Exactly solvable pieces for the spin-1/2 Heisenberg model on an eight-coordinated hexagonal net, J = (1, 1/3)

Spins 1/2 sit on an infinite eight-coordinated hexagonal net. Its 3D cell has six sites (A1 to A6), and A2(0,0,1) is A2 shifted by (0,0,1) cells. Each cell's 24 bonds form two symmetry classes:
class 1, J₁ = 1: A1–A2, A1–A2(0,0,1), A1–A2(1,1,0), A1–A2(1,1,1), A3–A4, A3–A4(1,0,0), A3–A4(0,0,−1), A3–A4(1,0,−1), A5–A6, A5–A6(0,−1,0), A5–A6(0,0,1), A5–A6(0,−1,1) (making sheets)
class 2, J₂ = 1/3: A1–A4, A1–A4(1,2,0), A1–A5, A1–A5(−1,1,0), A2–A3, A2–A3(−1,1,0), A2–A6, A2–A6(−2,−1,0), A3–A6, A3–A6(−1,−2,0), A4–A5, A4–A5(−2,−1,0) (making sheets)
H = Σ J Sᵢ·Sⱼ counts each bond once, with ħ = 1. Bound the ground-state energy per site, e.

Decimal bounds are rounded outwards (lower ones down, upper ones up). Gaps and percentages come from the printed numbers.

Let cₖ be the mean of ⟨S·S⟩ over class k. The classes have 2 and 2 bonds per site, so e = 2c₁ + (2/3)c₂. An operator inequality on a small piece, averaged over its symmetry copies, constrains c₁ and c₂ in any state. Minimizing e under such constraints gives a lower bound. A piece's sites are numbered as listed, and a sum of spins shares its letter with its quantum number.

Single bonds allow −3/4 ≤ c₁, c₂ ≤ 1/4, so e ≥ −2, with the optimum c = (−3/4, −3/4).

Stars.
(a) On the four-arm star {A1, A2, A2(0,0,1), A2(1,1,0), A2(1,1,1)}, K = S₂+S₃+S₄+S₅ and T = S₁+K give S₁·K = (1/2)T(T+1) − (1/2)K(K+1) − 3/8, with minimum −3/2 at (K, T) = (2, 3/2) (next −1 at (1, 1/2), then 0 at (0, 1/2)). Its four bonds of class 1 give 4c₁ ≥ −3/2, which the last optimum's −3 violates.
(b) On the eight-arm star {A1, A2, A4, A5, A2(0,0,1), A2(1,1,0), A5(−1,1,0), A2(1,1,1), A4(1,2,0)}, K = S₂+…+S₉ and T = S₁+K give S₁·K = (1/2)T(T+1) − (1/2)K(K+1) − 3/8, with minimum −5/2 at (K, T) = (4, 7/2) (next −2 at (3, 5/2), then −3/2 at (2, 3/2)). Its bonds 1–2, 1–5, 1–6, 1–8 (class 1) and 1–3, 1–4, 1–7, 1–9 (class 2) give 4c₁ + 4c₂ ≥ −5/2, which the last optimum's −6 violates.
By (a) and (b), e = (1/3)(4c₁) + (1/6)(4c₁ + 4c₂) ≥ −1/2 − 5/12 = −11/12, now at c = (−3/8, −1/4).

Simplices.
(c) On the triangle {A1, A4, A5}, T = S₁+S₂+S₃ gives S₁·S₂ + S₁·S₃ + S₂·S₃ = (1/2)T(T+1) − 9/8, with minimum −3/4 at T = 1/2 (next 3/4 at 3/2). Its three bonds of class 2 give 3c₂ ≥ −3/4, which the last optimum's −3/4 just meets.
They gain nothing, as c = (−3/8, −1/4) still satisfies the one inequality kept for these pieces.

Complete multipartite pieces.
(d) On the square {A1, A3, A2, A4} (opposite corners first), K = S₁+S₂, L = S₃+S₄ and T = K+L give K·L = (1/2)T(T+1) − (1/2)L(L+1) − (1/2)K(K+1), with minimum −2 at (K, L, T) = (1, 1, 0) (next −1 at (1, 1, 1)). Its bonds 1–3, 2–4 (class 1) and 1–4, 2–3 (class 2) give 2c₁ + 2c₂ ≥ −2, which the last optimum's −5/4 satisfies.
They gain nothing, as c = (−3/8, −1/4) still satisfies both inequalities kept for these pieces. The other is 4c₁ ≥ −2, from equal weights on the square {A1, A1(0,0,1), A2(0,0,1), A2(1,1,1)} (opposite corners first).

Pieces with weighted inner bonds.
(e) On the 9-site piece {A1, A2, A2(0,0,1), A2(1,1,0), A2(1,1,1), A4, A5, A5(−1,1,0), A4(1,2,0)}, K = S₆+S₇, L = S₈+S₉, M = S₂+S₃+S₄+S₅+K+L and T = S₁+M give 2S₁·M + S₈·S₉ + S₆·S₇ = T(T+1) − M(M+1) + (1/2)L(L+1) + (1/2)K(K+1) − 9/4, with minimum −9/2 at (K, L, M, T) = (0, 0, 2, 3/2), (0, 1, 3, 5/2) and (1, 1, 4, 7/2) (next −7/2), up to swapping like groups of sites. Its bonds 1–2, 1–3, 1–4, 1–5 (class 1) and 1–6, 1–7, 1–8, 1–9, 6–7, 8–9 (class 2), counted with their weights, give 8c₁ + 10c₂ ≥ −9/2, which the last optimum's −11/2 violates.
By (a) and (e), e = (11/30)(4c₁) + (1/15)(8c₁ + 10c₂) ≥ −11/20 − 3/10 = −17/20, now at c = (−3/8, −3/20).

Trial states give upper bounds.
Point the spins in a plane, with A1 at 0°, A2 at 180°, A3 at 60°, A4 at 240°, A5 at 120°, A6 at 300° in every cell. Then c₁ = (1/4)cos 180° and c₂ = (1/4)cos 120°, so e ≤ −7/12 < −0.5833.
Put A2, A4 and A6 down and A1, A3 and A5 up in every cell. Then 12 of 12 and 8 of 12 bonds are antiparallel, so c = (−1/4, −1/12) and e ≤ −5/9 < −0.5555.
On each antiparallel bond of class 1, with i up and j down, now apply exp(−2iθ SˣᵢSʸⱼ), and write s = sin θ, u = cos θ. These gates commute, and a partner of spin S shortens a site's mean spin by u^(2S). Summing 2S over a site's partners gives m = 4. With g = uᵐ⁻¹, a gated bond's ⟨S·S⟩ is multiplied by gᵢgⱼ + s(gᵢ + gⱼ), and any other's by u^(2S) for each partner that its ends don't share:
  c₁ = −(1/4)u⁶ − (1/2)su³
  c₂ = −(1/12)u⁸
At s = 0.24, c ≈ (−0.3190, −0.0657) and e ≤ −0.6818.

Each row keeps the pieces above it, except in the last column. Gaps run from the exact fractions above to the −0.6818 of the gated state, relative to its magnitude.
pieces added | inequalities kept for these pieces (the strongest for each left side) | e ≥ | gap | e ≥ from these and single bonds
single bonds | 4 | −2.0000 | 193% | −2.0000
stars | 7 | −0.9167 | 34% | −0.9167
simplices | 1 | −0.9167 | 34% | −1.6667
complete multipartite pieces | 2 | −0.9167 | 34% | −1.3334
pieces with weighted inner bonds | 8 | −0.8500 | 25% | −1.4000
The last column also rests on:
  for simplices, e = 2c₁ + (2/9)(3c₂) ≥ −3/2 − 1/6 = −5/3
  for complete multipartite pieces, e = (1/3)(2c₁ + 2c₂) + (1/3)(4c₁) ≥ −2/3 − 2/3 = −4/3
  for pieces with weighted inner bonds, e = (22/15)c₁ + (1/15)(8c₁ + 10c₂) ≥ −11/10 − 3/10 = −7/5
Of the inequalities kept in all rows together, twelve aren't printed above, as no bound in the table needs them.

So −0.8500 ≤ e ≤ −0.6818. The gated state leaves slack 0.2240 in (a) and 1.2910 in (e). Multiplied by 11/30 and 1/15, that is 49% and 51% of the gap of 0.1682. With e ≤ −0.6818, single bonds and the lettered inequalities force −0.375 ≤ c₁ ≤ −0.260; −0.242 ≤ c₂ ≤ 0.103. Separable pairs have c₁ ≥ −1/4, so there are entangled bonds in class 1.

Varying J₂ alone needs no new inequality. The bound is then a broken line:
J₂ | optimal c | e ≥
0 to 5/4 | (−3/8, −3/20) | −3/4 − (3/10)J₂
5/4 to 2 | (−1/4, −1/4) | −1/2 − (1/2)J₂